Casimir bounds for a Heisenberg magnet in a field on an infinite orthogonal-dimer chain

Site i has spin sᵢ and spin vector Sᵢ (ħ = 1). H is the sum of h over all shifts of the site numbers by multiples of 4. Enclose the ground-state energy per cell, e₀, for
  h = S₁·S₂ + S₁·S₃ + S₂·S₃ + S₂·S₄ + S₃·S₄ + S₄·S₅ − 6(S₁ᶻ + S₂ᶻ + S₃ᶻ + S₄ᶻ), with spin 5/2 on sites 1, 2 and 3; 1/2 on site 4

Bounds are rounded outwards (lower ones down, upper ones up). Percentages come from the rounded numbers as printed.

Giving each term its own lowest eigenvalue, e₀ ≥ −159/2. Larger blocks can do better, and the addition of angular momenta solves some of them. Translates of a term count as the same term.

If the spins of two groups of sites add up to p ≥ q, the scalar product of their spin vectors is at least −q(p + 1). Two groups of sites whose spins add up to p and q have, at total spin S, a scalar product of at least [S(S+1) − p(p+1) − q(q+1)]/2. When a block's field μ equals one of its allowed values of S, S(S+1)/2 − μS is least there. Allowing single bonds to take shares of the field, write h as the sum of the left sides in
  6(−S₄ᶻ) ≥ −3
  S₅·S₄ ≥ −(1/2)·(7/2) = −7/4
  S₁·S₂ − 3(S₁ + S₂)ᶻ ≥ (12 − 2·(35/4))/2 − 9 = −47/4
  S₁·S₃ − 3(S₁ + S₃)ᶻ ≥ −47/4
  S₂·S₃ − 3(S₂ + S₃)ᶻ ≥ −47/4
  S₂·S₄ ≥ −7/4
  S₃·S₄ ≥ −7/4
The shared terms add up: −1·3 − 1·3 = −6 for S₁ᶻ, S₂ᶻ, S₃ᶻ. So e₀ ≥ −87/2 = −43.5.

Allowing stars (a site with some of its neighbours), write h as the sum of the left sides in
  S₁·S₂ − 3(S₁ + S₂)ᶻ ≥ −47/4
  (1/2)[S₅·(S₄ + S₇) − (5/2)(S₄ + S₅ + S₇)ᶻ] ≥ (1/2)[(35/4 − 35/4 − 12)/2 − 25/4] = −49/8
  (1/6)[S₅·(S₄ + S₇) − (7/2)(S₄ + S₅ + S₇)ᶻ] ≥ (1/6)[(63/4 − 35/4 − 12)/2 − 49/4] = −59/24
  (1/2)[S₂·(S₃ + S₄) − (5/2)(S₂ + S₃ + S₄)ᶻ] ≥ −49/8
  (1/6)[S₂·(S₃ + S₄) − (7/2)(S₂ + S₃ + S₄)ᶻ] ≥ −59/24
  (1/3)[S₃·(S₁ + S₄) − (7/2)(S₁ + S₃ + S₄)ᶻ] ≥ (1/3)[(63/4 − 35/4 − 12)/2 − 49/4] = −59/12
  (1/3)[S₃·(S₂ + S₄) − (7/2)(S₂ + S₃ + S₄)ᶻ] ≥ −59/12
  (1/3)S₄·(S₂ + S₃ + S₅) ≥ −(1/3)·(1/2)·(17/2) = −17/12
Here −1·3 − (1/2)·(5/2) − (1/6)·(7/2) − (1/3)·(7/2) = −6 for S₁ᶻ, S₂ᶻ; 1/2 + 1/6 + 1/3 = 1 for S₄·S₅, S₁·S₃, S₂·S₃, S₂·S₄; −(1/2)·(5/2) − (1/6)·(7/2) − (1/2)·(5/2) − (1/6)·(7/2) − (1/3)·(7/2) − (1/3)·(7/2) = −6 for S₄ᶻ, S₃ᶻ; 1/3 + 1/3 + 1/3 = 1 for S₃·S₄. So e₀ ≥ −241/6 ≥ −40.1667.

Over all pairs of a group with total spin S, Σ Sᵢ·Sⱼ = [S(S+1) − Σ sᵢ(sᵢ+1)]/2. Allowing fully connected groups, write h as the sum of the left sides in
  (8/21)[S₅·(S₄ + S₆) − (7/2)(S₄ + S₅ + S₆)ᶻ] ≥ (8/21)[(63/4 − 35/4 − 12)/2 − 49/4] = −118/21
  (8/21)[S₅·(S₄ + S₇) − (7/2)(S₄ + S₅ + S₇)ᶻ] ≥ −118/21
  (4/21)[S₂·(S₁ + S₄) − (7/2)(S₁ + S₂ + S₄)ᶻ] ≥ (4/21)[(63/4 − 35/4 − 12)/2 − 49/4] = −59/21
  (4/21)[S₃·(S₁ + S₄) − (7/2)(S₁ + S₃ + S₄)ᶻ] ≥ −59/21
  (5/21)S₄·(S₂ + S₃ + S₅) ≥ −(5/21)·(1/2)·(17/2) = −85/84
  (5/14)[S₁·S₂ + S₁·S₃ + S₂·S₃ − (9/2)(S₁ + S₂ + S₃)ᶻ] ≥ (5/14)[(99/4 − 3·(35/4))/2 − 81/4] = −15/2
  (1/14)[S₁·S₂ + S₁·S₃ + S₂·S₃ − (11/2)(S₁ + S₂ + S₃)ᶻ] ≥ (1/14)[(143/4 − 3·(35/4))/2 − 121/4] = −51/28
  (4/7)[S₂·S₃ + S₂·S₄ + S₃·S₄ − (7/2)(S₂ + S₃ + S₄)ᶻ] ≥ (4/7)[(63/4 − 2·(35/4) − 3/4)/2 − 49/4] = −54/7
Here 8/21 + 8/21 + 5/21 = 1 for S₄·S₅; 8/21 + 4/21 + 5/14 + 1/14 = 1 for S₁·S₂, S₁·S₃; −(8/21)·(7/2) − (8/21)·(7/2) − (4/21)·(7/2) − (4/21)·(7/2) − (5/14)·(9/2) − (1/14)·(11/2) = −6 for S₁ᶻ; −(8/21)·(7/2) − (8/21)·(7/2) − (4/21)·(7/2) − (4/21)·(7/2) − (4/7)·(7/2) = −6 for S₄ᶻ; −(8/21)·(7/2) − (4/21)·(7/2) − (5/14)·(9/2) − (1/14)·(11/2) − (4/7)·(7/2) = −6 for S₂ᶻ, S₃ᶻ; 4/21 + 5/21 + 4/7 = 1 for S₂·S₄, S₃·S₄; 5/14 + 1/14 + 4/7 = 1 for S₂·S₃. So e₀ ≥ −733/21 ≥ −34.9048. Allowing bipartite blocks (two groups with every bond between them) gains nothing.

For an upper bound, take the state, repeated every four sites, with
  S₅ and S₄ + S₇ (spin 3) coupled to spin 5/2 up, with scalar product −6 and ⟨S₄ᶻ⟩ = 2/7, ⟨S₅ᶻ⟩ = 11/14, ⟨S₇ᶻ⟩ = 10/7
  S₂ᶻ = 5/2
In a group of sites at its largest spin p, Sᵢ acts as sᵢ/p times the group's spin, and an inner bond gives sᵢsⱼ. The moments follow from a rule: if spins p and q are coupled to total spin S with Sᶻ = S, the first has the mean z component [S(S+1) + p(p+1) − q(q+1)]/(2S + 2). A bond between separate factors of the state gives ⟨Sᵢᶻ⟩⟨Sⱼᶻ⟩. This gives ⟨h⟩ = (11/14)·(5/2) − 5 + (5/2)·(10/7) + (5/2)·(2/7) + (10/7)·(2/7) − 1 − 6·5 = −5751/196 ≤ −29.3418.

Hence −34.9048 ≤ e₀ ≤ −29.3418, a gap of 19% of the trial energy's depth below the spectrum's mean (at 0).